17 + 3 unequal charges on the sphere S² with the Coulomb repulsion 1/r

20 classical particles lie on the unit sphere in ℝ³: 17 of kind A with charge q = 1 and 3 of kind B with charge q = 2. A pair at chord distance r has the energy qq′ times 1/r. Enclose the lowest total energy E₀.

Bounds are rounded outwards (lower ones down, upper ones up). Unless stated otherwise, gaps come from the printed bounds, and shares of the gap are rounded so that they add up.

With t = x·y = 1 − r²/2, two unit charges have f(t) = 1/(2 − 2t)^(1/2). The zonal polynomials of S² are P₁ = t, P₂ = (3t² − 1)/2, P₃ = (5t³ − 3t)/2, P₄ = (35t⁴ − 30t² + 3)/8, … By the addition theorem, Σ_ij z_i z_j P_k(t_ij) ≥ 0 for any weights z.

First take z = q. Then any h = Σ c_k P_k ≤ f with c₁, c₂, … ≥ 0 gives E₀ ≥ [529c₀ − 29h(1)]/2, as Σq = 23 and Σq² = 29. That is the Delsarte–Yudin problem for M = 529/29 ≈ 18.241 equal particles. If their low multipoles vanished, a particle's partners would have Σ t^j = M⟨t^j⟩ − 1, with the uniform average ⟨t^j⟩, that is −1, 5.0805, −1, 2.6483, −1, 1.6059, … The best h of degree m touches f at the nodes t of their Gauss or Radau rule, with weights w, and proves 14.5 Σ w f. The table uses the unrounded t and w.
m | t (w) | f(t) | lower bound
1 | −0.058 (17.24) | 0.6875 | 171.8
2 | −1 (4.26), 0.251 (12.98) | 0.5000, 0.8172 | 184.6
3 | −0.610 (8.43), 0.470 (8.82) | 0.5573, 0.9710 | 192.19
4 | −1 (1.83), −0.357 (8.52), 0.561 (6.9) | 0.5000, 0.6071, 1.067 | 194.90
5 | −0.807 (4.35), −0.131 (7.26), 0.614 (5.64) | 0.5260, 0.6649, 1.138 | 196.11
6 | −1 (0.79), −0.691 (4.59), −0.056 (6.55), 0.626 (5.31) | 0.5000, 0.5438, 0.6881, 1.156 | 196.321

A single h touches f at the same t for all pairs, whatever their charges. Instead give pairs of the kinds a and b their own h_ab = c_ab + Σ G_k[a, b] P_k ≤ f. If the matrices G_k are positive semidefinite, each multipole term T_k = ½ Σ_ij q_i q_j G_k[a_i, a_j] P_k(t_ij) is nonnegative, and E is a constant plus Σ_pairs qq′(f − h_ab) + Σ T_k. A certificate of degree 4, checked in interval arithmetic, is
h_AA = 0.84889 + 0.5871 P₁ + 0.3593 P₂ + 0.1915 P₃ + 0.0704 P₄
h_AB = 0.83966 + 0.5496 P₁ + 0.311 P₂ + 0.1444 P₃ + 0.0433 P₄
h_BB = 0.82799 + 0.5146 P₁ + 0.2693 P₂ + 0.1094 P₃ + 0.0267 P₄
The G_k pass an exact positivity test, with determinants 6.2×10⁻⁵, 3.8×10⁻⁵, 9.9×10⁻⁵, 4.8×10⁻⁶. The constant is qq′c_ab for each pair, less ½q² Σ_k G_k[a, a] for each particle:
E₀ ≥ 136 × 0.84889 + 102 × 0.83966 + 12 × 0.82799 − 8.5 × 1.2083 − 6 × 0.92 = 195.23969.

Semidefinite programs give the best certificates. The middle columns are the dual optimum's nearest shell with at least 0.05 partners, as t (partners), and are uncertified.
degree | A around A | A around B | B around B | lower bound | seconds
1 | −0.034 (16) | −0.081 (17) | −0.131 (2) | 171.9 | 0.08
2 | 0.284 (12.31) | 0.217 (11.97) | 0.144 (2) | 184.8 | 0.1
4 | 0.609 (6.38) | 0.504 (6.72) | 0.384 (1.14) | 195.25 | 0.2
5 | 0.672 (4.91) | 0.542 (6.28) | 0.392 (0.75) | 196.647 | 0.3
7 | 0.692 (4.18) | 0.576 (6.34) | −0.294 (1.32) | 197.082 | 0.3
12 | 0.693 (4.14) | 0.578 (6.28) | −0.255 (1.13) | 197.098 | 0.7
20 | 0.693 (4.14) | 0.578 (6.27) | −0.223 (1.07) | 197.099 | 1.2

The best of 800 numerical descents (point group Cs) has its nearest pairs in these ranges (up to four in a row).
pairs | t (partners) | energy of all such pairs
A around A | 0.74 to 0.61 (4.24), 0.52 (0.24), 0.37 (0.24), 0.28 to −0.14 (5.18) | 111.64954
A around B | 0.61 to 0.53 (4.67), 0.0006 to −0.16 (6), −0.24 (0.33), −0.45 (0.33) | 75.75239
B around B | 0.45 to 0.44 (1.33), −0.6 (0.67) | 9.82414
So 197.099 ≤ E₀ ≤ 197.227. Relative to the correlation energy (the 52.77 saved over random positions), the gap is 1.7% with a single h of degree 6, and with matrices 48% at degree 1, 24% at 2, 3.7% at 4, 1.1% at 5, 0.27% at 7, 0.24% at 12 and 0.24% at 20.

From unrounded values, the last gap comes from f − h on AA pairs (32%), T₇ (20%), f − h on BB pairs (9%), T₄ (8%) and other terms, each no larger (31% in all). In the degree-20 certificate, the top eigenvectors of G₁, G₂, …, times the charges, weight a B 1.82, 1.63, 1.39, 1.08, 0.67, 0.1 times as much as an A, against the charge ratio 2.